Bounds on ground-state correlations in the spinless t–V model on a chain with four-rings and six sites per cell at n = 1/2

Spinless fermions move on an infinite one-dimensional lattice with sites A, B, C, D, E and F in each cell. Each cell's bonds, with the far end's cell offset in brackets, are of three types:
  α: A–D, A–F, B–D, B–F
  β: C–D, E–F
  γ: B–A(1)
Coordination numbers are 3 for A, B, D and F, and 1 for C and E.

  H = Σ_bonds [−t T_ij + V q_i q_j],

with T_ij = c†_i c_j + h.c. and q_i = n_i − ½. Here t = 1 and V = −1. There are n = 1/2 fermions per site, or 3 per cell, and e is the ground-state energy per site. What can be proved about ⟨q(A0) q(D0)⟩ and ⟨T(C0,D0)⟩ and about other local means, in any ground state averaged over the translations and point symmetries of H? Sites are named by position, so B1 is site B of cell 1.

Bounds and proved ranges are rounded outwards (lower ends down, upper ends up). Percentages and ratios come from the printed numbers.

Averaging also over the particle–hole symmetry changes none of the means bounded here. The state's expectation values (moments) have the given density, and obey four more kinds of constraint. Minimizing and maximizing a mean over all symmetric moments that do so is a semidefinite program, whose dual certifies the range.

Positivity: ⟨O†O⟩ ≥ 0 for every O on one bond, and for all linear combinations of the following. Operators are taken from windows: those of radius 0 to 8, counted in bonds, around the site D0 hold 1, 4, 7, 12, …, 30 and 32 sites. The largest supplies c_i. That of radius 6 supplies n_i; c†_i c_j; c_i c_j; q_i c_j. Here a pair i, j is a bond. Adjoints are included. Positivity is also imposed for all O on the sites A0 B0 C0 D0 F0 A1. These involve 540 moments and give e ≥ −0.56326.

Energy: a ground state lies below every trial state. Uncorrelated sites, filled at random, have energy 0. A Hartree–Fock state with about equal densities on equivalent sites gives e ≤ −0.54564. Matrix-product states of bond dimension 16 and 40 give e ≤ −0.55694 and −0.55705. So the moments' energy is held below −0.55705.

Stationarity: ⟨[H, O]⟩ = 0 for every number-conserving O. A search among O of low degree gave 22 independent equations with no new moments, raising the bound to −0.56233. An example follows.
O = q_k c†_i c_j − h.c., with i = D1, j = A1, k = C1, gives after merging equivalent terms
  −2⟨q(A1) q(C1)⟩ − 0.25⟨T(A1,D1)⟩ + 2⟨q(C1) q(D1)⟩ − ⟨q(C1) T(A1,B1)⟩ − ⟨q(D1) T(A1,C1)⟩ + ⟨q(C1) T(D1,F1)⟩ + ⟨q(C1) T(B0,D1)⟩ − ⟨q(A1) q(C1) T(B1,D1)⟩ + ⟨q(C1) q(F1) T(A1,D1)⟩ + ⟨q(B0) q(C1) T(A1,D1)⟩ = 0.
From the best trial state's unrounded means these terms are about 0.043, −0.102, −0.270, 0.003, 0.178, 0.096, 0.110, 0.003, −0.023 and −0.038, which cancel to three decimals. Without stationarity, the moments found at the lowest and highest ⟨q(A0) q(D0)⟩ make it −0.03 and 0.05.

Stability: the state is a ground state of H − μN for some chemical potential μ, so ⟨O†[H − μN, O]⟩ ≥ 0. This is imposed for linear combinations of one-site operators from the window of radius 6. Particle–hole symmetry allows μ = 0, so they may add or remove particles. Stability raises the bound on e to −0.56232. For Hermitian O it is the sum rule ⟨[O, [H, O]]⟩ ≥ 0:
  O = q(A1) gives 2⟨T(A1,D1)⟩ + ⟨T(B0,A1)⟩ ≥ 0.

The table has the proved ranges as constraints are added, and then as some are weakened again.
constraints | ⟨q(A0) q(D0)⟩ | ⟨T(C0,D0)⟩ | seconds
single bonds and energy | −0.2500 to 0.2270 | −0.303 to 1.000 | <0.1
positivity and energy | −0.0337 to 0.0146 | 0.607 to 0.816 | 1
+ stationarity | −0.0259 to −0.0012 | 0.672 to 0.781 | 1
+ stability | −0.0259 to −0.0013 | 0.672 to 0.781 | 1
all four, with the mean-field ceiling −0.54564 | −0.0366 to 0.0110 | 0.587 to 0.795 | 1
no energy ceiling | −0.0397 to 0.0311 | 0.475 to 0.798 | 1
no energy ceiling and no stability | −0.1924 to 0.2500 | −0.869 to 0.829 | 0.9
For ⟨q(A0) q(D0)⟩, stationarity narrows the range by 49%. With no ceiling it is 2.9 times as wide, and there stability cuts 84% of the range. For ⟨T(C0,D0)⟩, stationarity narrows the range by 48%. With no ceiling it is 3.0 times as wide, and there stability cuts 81% of the range.

With all constraints, the proved ranges are these, beside uncertified values.
mean | bonds apart | proved range | best trial state | mean field
⟨T(C0,D0)⟩ | 1 | 0.672 to 0.781 | 0.754 | 0.779
⟨T(B0,A1)⟩ | 1 | 0.534 to 0.658 | 0.631 | 0.659
⟨T(A0,D0)⟩ | 1 | 0.391 to 0.432 | 0.409 | 0.409
⟨q(A0) q(D0)⟩ | 1 | −0.0259 to −0.0013 | −0.0190 | −0.0419
⟨q(B0) q(A1)⟩ | 1 | −0.108 to −0.029 | −0.088 | −0.109
⟨q(C0) q(D0)⟩ | 1 | −0.147 to −0.092 | −0.135 | −0.152
⟨q(B0) q(D1)⟩ | 2 | −0.032 to 0.015 | −0.014 | 0.000
⟨q(A0) q(C0)⟩ | 2 | −0.035 to 0.009 | −0.021 | 0.000
⟨q(A0) q(B0)⟩ | 2 | −0.027 to 0.024 | −0.006 | 0.000
⟨q(D0) q(F0)⟩ | 2 | −0.020 to 0.008 | −0.007 | 0.000

The ranges prove, for instance, ⟨T(C0,D0)⟩ > ⟨T(B0,A1)⟩, ⟨T(C0,D0)⟩ > ⟨T(A0,D0)⟩, ⟨T(B0,A1)⟩ > ⟨T(A0,D0)⟩ and ⟨q(A0) q(D0)⟩ > ⟨q(B0) q(A1)⟩. They exclude the mean-field value of ⟨T(B0,A1)⟩, ⟨q(A0) q(D0)⟩, ⟨q(B0) q(A1)⟩ and ⟨q(C0) q(D0)⟩. The energy itself is known to 0.95% of the 0.55705 gained over the uncorrelated sites: −0.56232 ≤ e ≤ −0.55705.